An electron in a layer with image forces and an electric field: local-energy bounds

In effective atomic units, H = −½ d²/dz² − 0.25/z + 5z acts in the 1D continuum region 0 < z < 1, with ψ = 0 on both walls. The 1/z term is the attraction to an image charge. The electric force is 5, towards the left wall. Bound E, the second level, from both sides.

Bounds, including intermediate ones, are rounded outwards (lower ones down, upper ones up). Gaps and shortfalls come from the printed numbers.

The term 5z is at least 0. Removing the wall at z = 1 lowers every level, to the Coulomb level n = 2, so E ≥ −0.25²/(2·2²) ≥ −0.007813. A share 0.04 of the kinetic energy holds −0.25/z above its level n = 1, −0.03125/0.04. The other 0.96 sees the empty cavity, whose second level exceeds 19.73, so E ≥ 0.96·19.73 − 0.03125/0.04 ≥ 18.15. The tangent 0.25/z ≤ (3/32)/z² + 1/6 turns the empty cavity's Bessel order 1/2 into 1/4. That function's second positive zero exceeds 5.906, so E ≥ 5.906²/2 − 1/6 ≥ 17.27.

Put z = x and write ψ = f(x). On 0 < x < 1,
  Hf = [−2x f″ − (1 − 20x²)f]/(4x).
The boundary conditions are f(0) = 0 and f(1) = 0. Any such f with one simple node and a bounded local energy e = Hf/f is the second eigenfunction of H − e, with eigenvalue 0, so E lies between the extremes of e. The node is put at x = 11/23. For e to stay finite, f needs f″(0) = −½f′(0), f″(1) = 0 and f″(11/23) = 0.

The simplest choice is f = 2486308x − 621577x² − 26195004x³ + 46366274x⁴ − 26309792x⁵ + 4273791x⁶ = x(1 − x)(11 − 23x)(226028 + 642125x − 869218x² + 185817x³). Then e = (28632875 − 5759242x + 12656683x² − 17384360x³ + 3716340x⁴)/(904112 + 2568500x − 3476872x² + 743268x³), which is least near x = 0.47 and greatest at x = 0, so 19.0 ≤ E ≤ 31.7.

Degree 7 allows:
  f = x(1 − x)(11 − 23x)(1452 + 4125x − 3191x² − 3833x³ + 2599x⁴) = 15972x − 3993x² − 141955x³ + 161206x⁴ + 85518x⁵ − 176525x⁶ + 59777x⁷,
  f′ = 15972 − 7986x − 425865x² + 644824x³ + 427590x⁴ − 1059150x⁵ + 418439x⁶,
  f″ = −7986 − 851730x + 1934472x² + 1710360x³ − 5295750x⁴ + 2510634x⁵,
  4x·Hf = 1707453x² − 3407549x³ − 3661786x⁴ + 7666882x⁵ − 1620623x⁶ + 1650583x⁷ − 3530500x⁸ + 1195540x⁹,
  e = (155223 + 170003x − 131983x² − 66419x³ − 76660x⁴ + 51980x⁵)/(5808 + 16500x − 12764x² − 15332x³ + 10396x⁴).
Expand both polynomials in x^j(1 − x)^(5 − j):
j | numerator | denominator | ratio
0 | 155223 | 5808 | 26.73
1 | 946118 | 45540 | 20.78
2 | 2100259 | 111316 | 18.87
3 | 2109880 | 103456 | 20.39
4 | 850680 | 36480 | 23.32
5 | 102144 | 4608 | 22.17
The denominators are positive, so f has no other zero and e is a weighted mean of the ratios. Rows 2 and 0, rounded outwards, prove 18.86 ≤ E ≤ 26.73.

Degree 11 does better:
  f = x(1 − x)(11 − 23x)(5324 + 15125x − 2398x² − 28060x³ − 3437x⁴ + 32386x⁵ − 13109x⁶ − 3811x⁷ + 2300x⁸) = 58564x − 14641x² − 418176x³ + 120747x⁴ + 861079x⁵ − 172276x⁶ − 1324374x⁷ + 1148663x⁸ − 146633x⁹ − 165853x¹⁰ + 52900x¹¹,
  f′ = 58564 − 29282x − 1254528x² + 482988x³ + 4305395x⁴ − 1033656x⁵ − 9270618x⁶ + 9189304x⁷ − 1319697x⁸ − 1658530x⁹ + 581900x¹⁰,
  f″ = −29282 − 2509056x + 1448964x² + 17221580x³ − 5168280x⁴ − 55623708x⁵ + 64325128x⁶ − 10557576x⁷ − 14926770x⁸ + 5819000x⁹,
  4x·Hf = 5032753x² − 1308472x³ − 34856727x⁴ + 1111961x⁵ + 113834632x⁶ − 110104302x⁷ + 16520969x⁸ + 3512693x⁹ + 11501113x¹⁰ − 2985560x¹¹ − 3317060x¹² + 1058000x¹³,
  e = (457523 + 1295210x − 122056x² − 2984343x³ + 1379478x⁴ + 494349x⁵ + 145531x⁶ − 264480x⁷ − 76220x⁸ + 46000x⁹)/(21296 + 60500x − 9592x² − 112240x³ − 13748x⁴ + 129544x⁵ − 52436x⁶ − 15244x⁷ + 9200x⁸).
Expand both polynomials in x^j(1 − x)^(9 − j):
j | numerator | denominator | ratio
0 | 457523 | 21296 | 21.4840
1 | 5412917 | 252164 | 21.4659
2 | 26710452 | 1241064 | 21.5222
3 | 70859077 | 3303480 | 21.4498
4 | 111089902 | 5182676 | 21.4349
5 | 106667232 | 4959780 | 21.5064
6 | 62922579 | 2924604 | 21.5149
7 | 22341374 | 1042856 | 21.4233
8 | 4425136 | 205920 | 21.4896
9 | 370992 | 17280 | 21.4694
Rows 7 and 2, rounded outwards, prove 21.4232 ≤ E ≤ 21.5223. Subdivision sharpens that to 21.4694 ≤ E ≤ 21.4840, with e least at x = 1.

The next level is Δ ≈ 24.6 higher. Polynomials that share a numerical solution's node, near x = 0.4783, are fitted to flatten e about its energy. Checked exactly, they give:
degree | lower | upper | gap/Δ | seconds
8 | 21.08 | 21.77 | 0.028 | 0.01
10 | 21.463 | 21.490 | 0.0011 | 0.02
12 | 21.47634 | 21.47662 | 1.1e-5 | 0.02
14 | 21.4764765 | 21.4764837 | 2.9e-7 | 0.04

At E ≈ 21.48 the eigenfunction's series begins x − 0.25x² − 7.14x³ + 2.03x⁴ + 15.2x⁵, and f/58564 begins x − 0.25x² − 7.14x³ + 2.06x⁴ + 14.7x⁵. The printed f of degree 11 has ⟨z⟩ ≈ 0.5072, against 0.5072 for the eigenfunction (both uncertified). Its bounds are 5.9e-4 Δ apart, while its mean energy is only 1.5e-8 Δ above E (from unrounded values). With the node held at 11/23, the fit of degree 14 gives only 21.4749 ≤ E ≤ 21.4783, a gap of 1.4e-4 Δ. The comparison bounds fall short of the best upper bound by 0.87 Δ (free atom), 0.14 Δ (shared kinetic energy) and 0.17 Δ (inverse-square tangent).

Local-energy bounds on the same level as the outer wall moves:
outer wall's z | lower | upper
0.7 | 40.923 | 40.924
0.9 | 25.763 | 25.764
1 | 21.476 | 21.477
1.3 | 14.379 | 14.380